Raising a 2-RDM bound without knowing the answer: 8 electrons in 8 orbitals of 1,4-pentadiene

1,4-pentadiene (C₅H₈, SMILES C=CCC=C, with its heavy atoms numbered from the left). Bond lengths in Å: C3–C4 1.50; C4–C5 1.32; C5–H12, C5–H13 1.08. We keep 8 electrons in 8 atom-centred combinations of RHF/6-31G orbitals, and freeze the other 30. They are 1 = sp(C3→C4), 2 = sp(C4→C3), 3 = sp(C5→H12), 4 = s(H12), 5 = sp(C5→H13), 6 = s(H13), 7 = p(C4), 8 = p(C5).

H = Σ h_pq E_pq + ½ Σ (pq|rs)(E_pq E_rs − δ_qr E_ps), where E_pq = a_p†a_q + b_p†b_q, and a and b annihilate up and down electrons. Our bounds are for this finite model, defined by these rounded integrals, with h_pq = h_qp, (pq|rs) = (qp|rs) = (rs|pq) and all others zero. Repulsion integrals under 4 were replaced by their mean field. All energies are in millihartree.
h11 = −2310, h22 = −2863, h33 = −3348, h44 = −2502, h55 = −3331, h66 = −2444, h77 = −2707, h88 = −3112, h12 = −486, h13 = −1, h14 = −21, h15 = −12, h16 = −12, h18 = 2, h23 = −43, h24 = 24, h25 = 94, h26 = −20, h27 = 3, h34 = −398, h35 = −54, h36 = −84, h45 = −69, h46 = −39, h56 = −388, h78 = −80
(11|11) = 799, (11|22) = 499, (11|33) = 227, (11|44) = 198, (11|55) = 212, (11|66) = 159, (11|77) = 371, (11|88) = 227, (22|22) = 820, (22|33) = 313, (22|44) = 232, (22|55) = 304, (22|66) = 216, (22|77) = 617, (22|88) = 315, (33|33) = 811, (33|44) = 499, (33|55) = 656, (33|66) = 374, (33|77) = 318, (33|88) = 607, (44|44) = 821, (44|55) = 375, (44|66) = 254, (44|77) = 229, (44|88) = 375, (55|55) = 816, (55|66) = 501, (55|77) = 318, (55|88) = 608, (66|66) = 823, (66|77) = 229, (66|88) = 375, (77|77) = 621, (77|88) = 332, (88|88) = 599
(12|12) = 14, (27|27) = 68, (34|34) = 14, (35|35) = 66, (36|36) = 7, (38|38) = 67, (45|45) = 7, (48|48) = 4, (56|56) = 14, (58|58) = 67, (68|68) = 4, (78|78) = 6
(11|12) = 13, (11|13) = −4, (11|23) = −8, (11|24) = 4, (11|25) = 4, (11|35) = −18, (11|36) = 7, (11|56) = −5, (11|78) = −8, (22|12) = 18, (22|23) = −13, (22|24) = 8, (22|25) = 8, (22|34) = −5, (22|35) = −32, (22|36) = 10, (22|45) = 6, (22|56) = −8, (22|78) = −21, (33|13) = 8, (33|23) = −13, (33|25) = 6, (33|35) = 20, (33|36) = 26, (33|45) = 7, (33|46) = −5, (33|56) = −24, (33|78) = −20, (44|13) = 5, (44|23) = −8, (44|34) = 21, (44|35) = 17, (44|36) = 16, (44|45) = −26, (44|46) = −6, (44|56) = −9, (44|78) = −7, (55|13) = 5, (55|25) = 9, (55|34) = −24, (55|35) = 20, (55|36) = 7, (55|45) = 26, (55|46) = −6, (55|78) = −20, (66|16) = −4, (66|23) = 5, (66|25) = 4, (66|26) = −4, (66|34) = −9, (66|35) = 17, (66|36) = −26, (66|45) = 16, (66|46) = −7, (66|56) = 22, (66|78) = −6, (77|23) = −4, (77|24) = 4, (77|34) = −7, (77|35) = −30, (77|36) = 8, (77|45) = 9, (77|56) = −6, (77|78) = −14, (88|13) = 4, (88|23) = −4, (88|34) = −12, (88|35) = 8, (88|36) = 14, (88|45) = 14, (88|46) = −4, (88|56) = −12, (88|78) = −12
(25|35) = 4, (27|28) = −6, (27|38) = 6, (34|35) = 5, (35|36) = −6, (35|45) = −6, (35|56) = 6, (35|78) = −5, (37|38) = −6, (37|58) = −5, (38|57) = −5, (38|58) = 31, (48|58) = 4, (57|58) = −6

We want a good lower bound on the energy E of the lowest singlet, and will compare with a trial state only at the end. The variational 2-RDM (two-electron reduced density matrix) lower bound, or bootstrap, is a semidefinite program. Its unknowns are the one- and two-body moments (expectation values), and it minimizes ⟨H⟩ under conditions that the true state meets. The moments that it finds, the minimizer, need not be those of any state. They can be taken real, and averaged over spin rotations. We start with the sum rules ⟨N⟩ = 8, ⟨E_pq N⟩ = 8⟨E_pq⟩ and ⟨S²⟩ = 0, and with ⟨O†O⟩ ≥ 0 for every O that removes two electrons (the P condition), adds two (Q) or moves one (G). At each step we try further conditions, going on to larger ones, up to a limit, if none gains much. We shortlist them by their results, and from that list keep the cheapest that gains at least nine tenths as much as the best.

For orbital 1, say, α1 = a1†a1, β1 = b1†b1, α1′ = 1 − α1, n1 = E11, q1 = n1 − 1, S1 is its spin, and s1 projects on single occupation. Numbers are computed in floating point unless they are called proved. Proved bounds are rounded outwards. Unproved energies and gains can be off by 1 in their last digit, as we round them so that they add up. Working uses the printed numbers, an expectation value given without working uses the unrounded moments, and a 0 may be a small number rounded.

Step 1. P, Q and G give −15322.033. We show a few of the moments, rounded, in units of 10⁻⁴.
moment | meaning | minimizer
q6 | excess electrons in s(H13) | −1160
q5 | excess electrons in sp(C5→H13) | 1145
q3 | excess electrons in sp(C5→H12) | 1082
q3q4 | excess electrons in sp(C5→H12) times excess electrons in s(H12) | −4089
q1q2 | excess electrons in sp(C3→C4) times excess electrons in sp(C4→C3) | −4059
q5q6 | excess electrons in sp(C5→H13) times excess electrons in s(H13) | −4036
S7·S8 | spin correlation of p(C4) and p(C5) | −5076
S3·S4 | spin correlation of sp(C5→H12) and s(H12) | −4398
S5·S6 | spin correlation of sp(C5→H13) and s(H13) | −4344
E21 | an electron from sp(C3→C4) to sp(C4→C3) | 9717
E43 | an electron from sp(C5→H12) to s(H12) | 9699
E65 | an electron from sp(C5→H13) to s(H13) | 9623

Erdahl's T2 condition is ⟨O†O + OO†⟩ ≥ 0 for any sum O of products of a creator followed by two annihilators. The three-body terms cancel. The negative eigenvalues of the whole T2 matrix, over spin orbitals, add up to −13793 in those units, with most weight on products of the orbitals 8†78 (2%), 7†78 (2%), 7†56 (2%) and 8†56 (1%).

To find the numbered tests, we scan thousands of simple inequalities at the minimizer, and pick a few that it breaks, favouring short ones with a large estimated gain.

(1) This tests the amplitude for moving two electrons from s(H13) and p(C4) to sp(C3→C4) and p(C5) with the T2 operators u = b8†a5a6, v = b8†a1a2 and w = b7†a1a5, writing (u,v) for ⟨u†v + vu†⟩.
(u,u) = ⟨α5α6β8′ + α5′α6′β8⟩ = ⟨¼ + ¼ q5q6 − ¼ q5q8 − ¼ q6q8 + ⅓ S5·S6 + ⅓ S5·S8 + ⅓ S6·S8⟩ = 2500 + ¼(−4036) − ¼(−207) − ¼(117) + ⅓(−4344) + ⅓(237) + ⅓(−241) ≈ 64
(v,v) = ⟨α1α2β8′ + α1′α2′β8⟩ = ⟨¼ + ¼ q1q2 − ¼ q1q8 − ¼ q2q8 + ⅓ S1·S2 + ⅓ S1·S8 + ⅓ S2·S8⟩ = 2500 + ¼(−4059) − ¼(−189) − ¼(300) + ⅓(−4294) + ⅓(286) + ⅓(−308) ≈ 18.8
(w,w) = ⟨α1α5β7′ + α1′α5′β7⟩ = ⟨¼ + ¼ q1q5 − ¼ q1q7 − ¼ q5q7 + ⅓ S1·S5 + ⅓ S1·S7 + ⅓ S5·S7⟩ = 2500 + ¼(76) − ¼(188) − ¼(200) + ⅓(30) + ⅓(−306) + ⅓(−248) ≈ 2247
(u,v) = ⟨a5†a6†a2a1⟩ = ⟨⅙ E51E62 − ⅙ E61E52⟩ = ⅙(132) − ⅙(−119) ≈ 42
(u,w) = ⟨a1†b8†b7a6⟩ = ⟨⅓ E16E87 + ⅙ E86E17⟩ = ⅓(1590) + ⅙(−785) ≈ 399
(v,w) = ⟨−a5†b8†b7a2⟩ = ⟨−⅓ E52E87 − ⅙ E82E57⟩ = −⅓(−687) − ⅙(402) = 162
For O = 9u − 6v − w, (O,O) = 81(64) + 36(18.8) + 2247 − 108(42) − 18(399) + 12(162) ≈ −1666, which is impossible.

(2) This tests the amplitude for moving an electron from sp(C5→H12) to sp(C5→H13) with the T2 operators u = E74a3, v = E73a4 and w = E75a4.
(u,u) = ⟨½ + ½ q3q4 − ½ q3q7 − ½ q4q7 − 2 S4·S7⟩ = 5000 + ½(−4089) − ½(169) − ½(−142) − 2(239) = 2464
(v,v) = ⟨½ + ½ q3q4 − ½ q3q7 − ½ q4q7 − 2 S3·S7⟩ = 5000 + ½(−4089) − ½(169) − ½(−142) − 2(−250) = 3442
(w,w) = ⟨½ + ½ q4q5 − ½ q4q7 − ½ q5q7 − 2 S5·S7⟩ = 5000 + ½(80) − ½(−142) − ½(200) − 2(−248) = 5507
(u,v) = ⟨−¼ − ¼ q3q4 + ¼ q3q7 + ¼ q4q7 − S3·S4 + S3·S7 + S4·S7⟩ = −2500 − ¼(−4089) + ¼(169) + ¼(−142) − (−4398) + (−250) + 239 = 2916
(u,w) = ⟨½ E43E54 − ½ E73E57⟩ = ½(−2) − ½(374) = −188
(v,w) = ⟨½ E53 + ½ E53q4 + E73E57⟩ = ½(−36) + ½(−54) + 374 = 329
For O = 13u − 11v + w, (O,O) = 169(2464) + 121(3442) + 5507 − 286(2916) + 26(−188) − 22(329) = −7697, which is impossible.

T2′ extends T2 by letting each of its two squares add its own single annihilators, on any of the same orbitals, to O. Braces limit O to some orbitals. Three sets in braces give the orbitals for each of O's three factors. Doublet or quartet limits O to that spin. We can ask that a few orbitals have a positive reduced density matrix, with only the electron numbers and spins that the other orbitals can complete. Its higher moments are new unknowns, shared with any other condition on those orbitals.
A condition's cost is its number of Lagrange multipliers: one for an equation or inequality, and r(r + 1)/2 for each spin block with r rows, which makes 6304 for P, Q and G. Its least eigenvalue is that of its matrix at the current minimizer, in the moments' units, with a row for each distinct product of operators. Its gain is the rise in the bound when we add it and solve again. A density matrix has a row for each allowed state. Higher moments are chosen to make the least eigenvalue as large as possible, even where kept conditions share them.
To search for good orbitals for a type of condition, we estimate the gains of many choices, solve with up to three of the most promising, and list the best. Other candidates may just take the orbitals of a numbered test. In all we solve with 13 conditions, and list 8.
condition | cost | least eigenvalue | gain
(2) with any coefficients | 6 | −25 | 0.047
T2 on {7}†{4}{3,5} | 13 | −9.4 | 0.103
density matrix of {1,5,6} | 105 | −0.82 | 0.254
quartet T2 on {2,3,4,7} | 300 | −9.2 | 0.382
T2 on {7,8}†{1,5}{2,5,6} | 308 | −20 | 0.735
T2′ on {2,7}†{2,4}{3,5} | 387 | −13 | 0.383
quartet T2 on {1,3,4,5,7}†{3,7,8}{4,7,8} | 465 | −19 | 0.811
T2 on {1,3,5,6}†{7,8}{2,5,6} | 1476 | −30 | 1.355
We keep T2 on {1,3,5,6}†{7,8}{2,5,6}, and the bound rises to −15320.678.

Step 2. From here on we mostly pick moments that have changed a lot, or that a test below depends on.
moment | meaning | last minimizer | minimizer
q3q4 | excess electrons in sp(C5→H12) times excess electrons in s(H12) | −4089 | −4100
S3·S6 | spin correlation of sp(C5→H12) and s(H13) | −88 | −134
S4·S5 | spin correlation of s(H12) and sp(C5→H13) | −91 | −139
S6·S7 | spin correlation of s(H13) and p(C4) | 229 | 188
E65 | an electron from sp(C5→H13) to s(H13) | 9623 | 9630

The negative eigenvalues of T2 add up to −12099, led by 8†78 (2%), 7†78 (2%), 7†34 (1%) and 8†34 (1%).

(3) This tests the amplitude for moving two electrons from sp(C3→C4) and sp(C4→C3) to sp(C5→H13) and s(H13) with the T2 operators u = b7†a3a4, v = b7†a5a6 and w = b7†a1a2.
(u,u) = ⟨α3α4β7′ + α3′α4′β7⟩ = ⟨¼ + ¼ q3q4 − ¼ q3q7 − ¼ q4q7 + ⅓ S3·S4 + ⅓ S3·S7 + ⅓ S4·S7⟩ = 4
(v,v) = ⟨α5α6β7′ + α5′α6′β7⟩ = ⟨¼ + ¼ q5q6 − ¼ q5q7 − ¼ q6q7 + ⅓ S5·S6 + ⅓ S5·S7 + ⅓ S6·S7⟩ = 27
(w,w) = ⟨α1α2β7′ + α1′α2′β7⟩ = ⟨¼ + ¼ q1q2 − ¼ q1q7 − ¼ q2q7 + ⅓ S1·S2 + ⅓ S1·S7 + ⅓ S2·S7⟩ = 71
(u,v) = ⟨a5†a6†a4a3⟩ = ⟨⅙ E53E64 − ⅙ E63E54⟩ = −4
(u,w) = ⟨a3†a4†a2a1⟩ = ⟨⅙ E31E42 − ⅙ E41E32⟩ = 11
(v,w) = ⟨a5†a6†a2a1⟩ = ⟨⅙ E51E62 − ⅙ E61E52⟩ = 40
For O = 5u + 4v − 3w, (O,O) = 25(4) + 16(27) + 9(71) + 40(−4) − 30(11) − 24(40) = −279, which is impossible.

(4) This tests the amplitude for moving two electrons from sp(C5→H12) and sp(C5→H13) to p(C4) and p(C5) with the T2 operators u = E74a3, v = E73a4 and w = E58a4.
(u,u) = ⟨½ + ½ q3q4 − ½ q3q7 − ½ q4q7 − 2 S4·S7⟩ = 2455
(v,v) = ⟨½ + ½ q3q4 − ½ q3q7 − ½ q4q7 − 2 S3·S7⟩ = 3429
(w,w) = ⟨½ − ½ q4q5 + ½ q4q8 − ½ q5q8 − 2 S5·S8⟩ = 4738
(u,v) = ⟨−¼ − ¼ q3q4 + ¼ q3q7 + ¼ q4q7 − S3·S4 + S3·S7 + S4·S7⟩ = 2911
(u,w) = ⟨−½ E73E85⟩ = −124
(v,w) = ⟨E73E85⟩ = 249
For O = 14u − 12v + w, (O,O) = 196(2455) + 144(3429) + 4738 − 336(2911) + 28(−124) − 24(249) = −7850, which is impossible.

A triangle inequality says that the probabilities of an occupation pattern on three spin orbitals and of its opposite have a nonnegative sum.
We solve with 10 conditions, and list 7.
condition | cost | least eigenvalue | gain
(4) alone | 1 | – | 0.029
(3) with any coefficients | 6 | −5.4 | 0.135
(4) with any coefficients | 6 | −23 | 0.029
T2 on {7,8}†{2,3,4}{3,4,6} | 484 | −33 | 0.872
all triangle inequalities | 1120 | 1.8 | 0.000
quartet T2 on {3,4,6,7,8} | 1275 | −29 | 0.793
quartet T2 on {3,4,5,6,7,8}†{1,4,7,8}{3,4,7,8} | 1830 | −28 | 1.295
We keep quartet T2 on {3,4,5,6,7,8}†{1,4,7,8}{3,4,7,8}, and the bound rises to −15319.383.

Step 3.
moment | meaning | last minimizer | minimizer
q3q4 | excess electrons in sp(C5→H12) times excess electrons in s(H12) | −4100 | −4135
S1·S8 | spin correlation of sp(C3→C4) and p(C5) | 283 | 286
S3·S6 | spin correlation of sp(C5→H12) and s(H13) | −134 | −164
S4·S5 | spin correlation of s(H12) and sp(C5→H13) | −139 | −168
E64 | an electron from s(H12) to s(H13) | 39 | 84

T1 is like T2, but for products of three annihilators. The negative eigenvalues of T1 add up to −1794, led by 127 (6%), 128 (5%), 568 (4%) and 348 (3%). Those of T2 add up to −8294, led by 8†78 (2%), 7†78 (2%), 8†12 (2%) and 7†12 (2%).

(5) This tests the amplitude for moving two electrons from sp(C3→C4) and p(C4) to sp(C4→C3) and p(C5) with the T2 operators u = E81a2, v = E82a1, w = E72a2 and x = E85a2.
(u,u) = ⟨½ + ½ q1q2 − ½ q1q8 − ½ q2q8 − 2 S1·S8⟩ = 2354
(v,v) = ⟨½ + ½ q1q2 − ½ q1q8 − ½ q2q8 − 2 S2·S8⟩ = 3525
(w,w) = ⟨½ − ½ s2 − ½ q2q7⟩ = 2240
(x,x) = ⟨½ + ½ q2q5 − ½ q2q8 − ½ q5q8 − 2 S5·S8⟩ = 4476
(u,v) = ⟨−¼ − ¼ q1q2 + ¼ q1q8 + ¼ q2q8 − S1·S2 + S1·S8 + S2·S8⟩ = 2820
(u,w) = ⟨½ E81E27⟩ = −2173
(u,x) = ⟨½ E51 + ½ E51q2 + E81E58⟩ = 255
(v,w) = ⟨−½ E21E87 − ½ E81E27⟩ = −2539
(v,x) = ⟨½ E21E52 − ½ E81E58⟩ = −581
(w,x) = ⟨½ E85E27⟩ = 341
For O = 12u − 7v + 4w − 2x, (O,O) = 144(2354) + 49(3525) + 16(2240) + 4(4476) − 168(2820) + 96(−2173) − 48(255) − 56(−2539) + 28(−581) − 16(341) = −8703, which is impossible.

(6) This tests the amplitude for moving two electrons from sp(C3→C4) and sp(C4→C3) to sp(C5→H13) and s(H13) with the T2 operators u = b8†a1a2, v = b8†a3a4 and w = b8†a5a6.
(u,u) = ⟨α1α2β8′ + α1′α2′β8⟩ = ⟨¼ + ¼ q1q2 − ¼ q1q8 − ¼ q2q8 + ⅓ S1·S2 + ⅓ S1·S8 + ⅓ S2·S8⟩ = 27
(v,v) = ⟨α3α4β8′ + α3′α4′β8⟩ = ⟨¼ + ¼ q3q4 − ¼ q3q8 − ¼ q4q8 + ⅓ S3·S4 + ⅓ S3·S8 + ⅓ S4·S8⟩ = 22
(w,w) = ⟨α5α6β8′ + α5′α6′β8⟩ = ⟨¼ + ¼ q5q6 − ¼ q5q8 − ¼ q6q8 + ⅓ S5·S6 + ⅓ S5·S8 + ⅓ S6·S8⟩ = 61
(u,v) = ⟨a3†a4†a2a1⟩ = ⟨⅙ E31E42 − ⅙ E41E32⟩ = 11
(u,w) = ⟨a5†a6†a2a1⟩ = ⟨⅙ E51E62 − ⅙ E61E52⟩ = 40
(v,w) = ⟨a5†a6†a4a3⟩ = ⟨⅙ E53E64 − ⅙ E63E54⟩ = −6
For O = 3u − 2v − 2w, (O,O) = 9(27) + 4(22) + 4(61) − 12(11) − 12(40) + 8(−6) = −85, which is impossible.

We solve with 18 conditions, and list 11.
condition | cost | least eigenvalue | gain
(5) alone | 1 | – | 0.129
(6) alone | 1 | – | 0.125
(6) with any coefficients | 6 | −5.5 | 0.127
T2 on {7,8}†{1,2}{2,5} | 126 | −21 | 0.254
density matrix of {1,2,3,6} | 945 | −0.42 | 0.515
quartet T2 on {1,2,3,5,7} | 1275 | −13 | 0.660
T2′ on {1,2,6,7,8}†{2,8}{1,7,8} | 2470 | −22 | 0.236
T1 on {1,2,3,5,7,8} | 2695 | −36 | 2.298
quartet T2 on {1,2,3,5,7,8} | 4095 | −30 | 2.071
T2 on {1,2,4,6,7,8}†{1,2,8}{1,5,7} | 6429 | −29 | 0.816
T1 on {2,5,8}{1,2,3,6,7}{1,2,4,5,7,8} | 6681 | −37 | 3.654
We keep T1 on {2,5,8}{1,2,3,6,7}{1,2,4,5,7,8}, and the bound rises to −15315.729.

Step 4.
moment | meaning | last minimizer | minimizer
S1·S8 | spin correlation of sp(C3→C4) and p(C5) | 286 | 208
S2·S7 | spin correlation of sp(C4→C3) and p(C4) | 290 | 210
S2·S8 | spin correlation of sp(C4→C3) and p(C5) | −299 | −221
E21 | an electron from sp(C3→C4) to sp(C4→C3) | 9721 | 9735
E65 | an electron from sp(C5→H13) to s(H13) | 9629 | 9644

The negative eigenvalues of T1 add up to −527, led by 347 (7%), 356 (5%), 348 (5%) and 346 (5%). Those of T2 add up to −2739, led by 8†78 (2%), 7†78 (2%), 8†34 (2%) and 5†56 (2%).

We solve with 9 conditions, and list 7.
condition | cost | least eigenvalue | gain
density matrix of {3,4,5,6} | 945 | −0.35 | 0.469
all triangle inequalities | 1120 | 6.6 | 0.000
T1 on {1,2,3,5,7,8} | 2695 | −1.2 | 0.025
T2 on {2,3,4,5,6,7,8}†{3,7,8}{3,4,7,8} | 6468 | −13 | 0.252
quartet T2 on {3,4,5,6,7,8}†{2,4,5,6,7,8}{3,4,5,6,7,8} | 8001 | −12 | 1.066
all of T1 | 15792 | −19 | 2.239
T2 on {3,4,5,6,7,8}†{3,4,7,8}{4,5,6,7,8} | 20961 | −20 | 0.551
The last addition has cut the gain of T1 on {1,2,3,5,7,8} from 2.298 to 0.025. We keep all of T1, and the bound rises to −15313.490.

Step 5.
moment | meaning | last minimizer | minimizer
S1·S4 | spin correlation of sp(C3→C4) and s(H12) | −35 | −14
S2·S3 | spin correlation of sp(C4→C3) and sp(C5→H12) | −30 | −12
S2·S4 | spin correlation of sp(C4→C3) and s(H12) | 17 | 1
E43 | an electron from sp(C5→H12) to s(H12) | 9709 | 9723
E65 | an electron from sp(C5→H13) to s(H13) | 9644 | 9656

The negative eigenvalues of T2 add up to −832, led by 2†12 (3%), 1†12 (3%), 3†34 (3%) and 4†34 (3%).

The stability condition is ⟨[O†, [H, O]]⟩ ≥ 0 for every combination O of the E_pq, which keeps N and S and so can't lower the energy.
We solve with 6 conditions, and list 4.
condition | cost | least eigenvalue | gain
density matrix of {1,2,3,4} | 945 | −0.49 | 0.052
stability condition | 2080 | – | 0.000
quartet T2 on {1,2,3,5,7,8} | 4095 | −2.2 | 0.048
T2 on {1,2,3,4,5,6}†{1,3,4,5,6}{1,2,3,4,5,6} | 26250 | −11 | 0.116
We keep T2 on {1,2,3,4,5,6}†{1,3,4,5,6}{1,2,3,4,5,6}, and the bound rises to −15313.374.

We stop here, as the conditions' gains have become small next to their total so far.

How much is still missing? The bound has risen by 8.659, while the sum of T2's negative eigenvalues, in units of 10⁻⁴, has gone from −13793 to −515. But that sum can't see what T2 itself misses, so a small one doesn't mean a small gap. To know, we need an upper bound.
A configuration lists the number of electrons in each orbital. The upper bound comes from a trial state, here the lowest singlet eigenvector, at −15311.565. Its main configurations, with their weights rounded down, are 11111111 13.2%, 11112011 6.1%, 11201111 6.0%, 02111111 4.7%, 20111111 4.7%, 11021111 3.4%. So the gap was 10.468 and is now 1.809, with 83% of it closed.

These five additions cost 52029. Leaving out each addition in turn would lose 0.000, 0.000, 0.000, 1.544 and 0.116. So T1 on {2,5,8}{1,2,3,6,7}{1,2,4,5,7,8}, for one, could now be dropped. For comparison, P, Q and G would leave 1.925 with all of T1 at a cost of 15792, or 0.127 with all of T2′ at a cost of 164856.

For the conditions that we kept, the Lagrange multipliers write H as a constant plus terms with nonnegative expectation values (a sum-of-squares certificate, too long to print). Rounding them and the trial state, checking in exact arithmetic and rounding the result outwards proves −15313.374 ≤ E ≤ −15311.564.
Evaluating the certificate in the trial state shows where the remaining gap is, rounded so as to add up: 0.029 in P, 0.034 in Q, 0.531 in G, 0.979 in all of T1 and 0.236 in T2 on {1,2,3,4,5,6}†{1,3,4,5,6}{1,2,3,4,5,6}. The other conditions have under 0.001 each.